Ground-state bootstrap of a Kerr oscillator and one linear mode with one- and three-photon driving

Bosonic modes a and b have, with no cut-off on the number of quanta,
  H = a†²a² − 3a†a − 0.5(a†³ + a³) + 4b†b − 0.5(b† + b) + (a†b + b†a).
Bound its lowest eigenvalue E₀ on both sides.

Bounds, including derived ones, are rounded outwards (lower ones down, upper ones up). Widths, growth factors and percentages come from the printed numbers, and keep two significant digits.

Means are taken in a ground state, averaged over complex conjugation, so they are real. The equations of motion are
  [a, H] = 2a†a² − 1.5a†² − 3a + b
  [b, H] = a + 4b − 0.5
Stationarity, ⟨[O, H]⟩ = 0, gives
  O = a: 2⟨a†a²⟩ − 1.5⟨a²⟩ − 3⟨a⟩ + ⟨b⟩ = 0
  O = b: ⟨a⟩ + 4⟨b⟩ − 0.5 = 0
  O = a²: 4⟨a†a³⟩ − 3⟨a†a²⟩ − 4⟨a²⟩ + 2⟨ab⟩ − 3⟨a⟩ = 0
  O = a†b: −2⟨a†b†a²⟩ + 1.5⟨a²b⟩ + ⟨a†a⟩ + 7⟨b†a⟩ − ⟨b†b⟩ − 0.5⟨a⟩ = 0
  O = ab: 2⟨a†a²b⟩ − 1.5⟨b†a²⟩ + ⟨a²⟩ + ⟨ab⟩ + ⟨b²⟩ − 0.5⟨a⟩ = 0
No operator lowers the ground energy, so ⟨O†[H, O]⟩ ≥ 0:
  O = a: −2⟨a†²a²⟩ + 1.5⟨a³⟩ + 3⟨a†a⟩ − ⟨b†a⟩ ≥ 0
  O = a†: 2⟨a†²a²⟩ − 1.5⟨a³⟩ + ⟨a†a⟩ + ⟨b†a⟩ − 3 ≥ 0
  O = b: −⟨b†a⟩ − 4⟨b†b⟩ + 0.5⟨b⟩ ≥ 0
  O = b†: ⟨b†a⟩ + 4⟨b†b⟩ − 0.5⟨b⟩ + 4 ≥ 0
  O = a†a: 4.5⟨a³⟩ − ⟨b†a⟩ ≥ 0
  O = a†b: 2⟨a†²b†a²b⟩ − 1.5⟨b†a³b⟩ − ⟨a†b†a²⟩ − 3⟨a†b†ab⟩ + ⟨b†²ab⟩ + 0.5⟨a†ab⟩ − ⟨b†a⟩ − 7⟨b†b⟩ + 0.5⟨b⟩ ≥ 0

For a short certificate, H equals −9.3 + v†Gv, where the positive pivots of G's Gaussian elimination show that it is a sum of squares:
  v = (a², b, a†a, a, a†, 1), G = [0.37, 0, 0, 0.05, −0.5, 0.07; 0, 4, 0, 1, 0, −0.5; 0, 0, 0.63, −0.06, 0.01, −2.3; 0.05, 1, −0.06, 0.28, −0.07, 0.12; −0.5, 0, 0.01, −0.07, 0.69, −0.13; 0.07, −0.5, −2.3, 0.12, −0.13, 8.61], pivots ≈ 0.37, 4.0, 0.63, 0.018, 0.014, 0.12
So E₀ ≥ −9.3. With squares only, the optimum has ⟨(a†a − 3)(a†a − 4)⟩ = −0.23, which no whole number of quanta allows. Imposing (a†a − 1)(a†a − 2) ≥ 0, (a†a − 2)(a†a − 3) ≥ 0 and (a†a − 3)(a†a − 4) ≥ 0, chosen near the mean number of quanta that diagonalization gives, closes 3.8% of its distance from the best upper bound found below.

By themselves, squares O†O with O above weight 2 add nothing, since their leading terms can't cancel. They count in the rows that impose both ⟨O†O⟩ ≥ 0 and ⟨O†[H, O]⟩ ≥ 0, which do not use the products. The weights are 1 for a and 2 for b. The table has the least and greatest ⟨H⟩ that the constraints allow, for all O up to a weight, from exactly checked semidefinite duals. The width between them is relative to 0.354, the best upper bound's gain over the best coherent state, whose energy is about −6.231.

constraints | free moments | lower | upper | width | seconds
squares only | 16 | −8.962 | none | — | 0.02
squares and such products | 16 | −8.872 | none | — | 0.03
both, weight 2 | 14 | −8.962 | −1.813 | 20 | 0.05
both, weight 3 | 33 | −6.887 | −2.996 | 11 | 0.2
both, weight 4 | 60 | −6.613 | −5.796 | 2.3 | 0.8
both, weight 5 | 102 | −6.585196 | −6.540 | 0.13 | 5
both, weight 6 | 154 | −6.585181522 | −6.58518098 | 1.5×10⁻⁶ | 32

A trial state with 30 oscillator states a mode gives E₀ ≤ −6.585181520. With constraints left out at weight 5, each bound's distance from the opposite end of the best interval, [−6.585181522, −6.585181520], grows by the factor in brackets:

restriction | lower | upper
O above weight 2 only annihilates | −7.708 (×78000) | −2.353 (×94)
O above weight 2 has at most one creation operator | −6.633 (×3300) | −5.975 (×14)
no O above weight 2 mixes modes | −6.618 (×2300) | −5.818 (×17)
⟨O†[H, O]⟩ ≥ 0 only to weight 4, stationarity kept | −6.58547 (×20) | −6.221 (×8.1)
⟨O†O⟩ only to weight 4 | −6.585266 (×5.8) | −6.470 (×2.5)

With ⟨H⟩ at most the trial state's energy, the constraints bound other means, beside uncertified values.

mean of | certified at weight 5 | an optimum with squares only
a†a | [2.85091, 2.85099] | 3.56
b†b | [0.22178, 0.22181] | 0.24
a†²a² | [7.34051, 7.34084] | 9.11
a† + a | [−1.73146, −1.73119] | −0.24
a†² + a² | [−2.24430, −2.24391] | −0.23
a†b + b†a | [−1.52667, −1.52657] | −1.77
a†b† + ab | [0.30302, 0.30310] | 0.022
a†b†ab | [0.60074, 0.60080] | not fixed

The best coherent state, rounded to a = −0.9 + 1.5i and b = 0.3 − 0.4i, gives E₀ ≤ −6.202. The ratio ⟨a†²a²⟩/⟨a†a⟩² is in [0.9030, 0.9032], so the number distribution is narrower than Poisson's. The covariance of a†a and b†b is negative, in [−0.03164, −0.03147].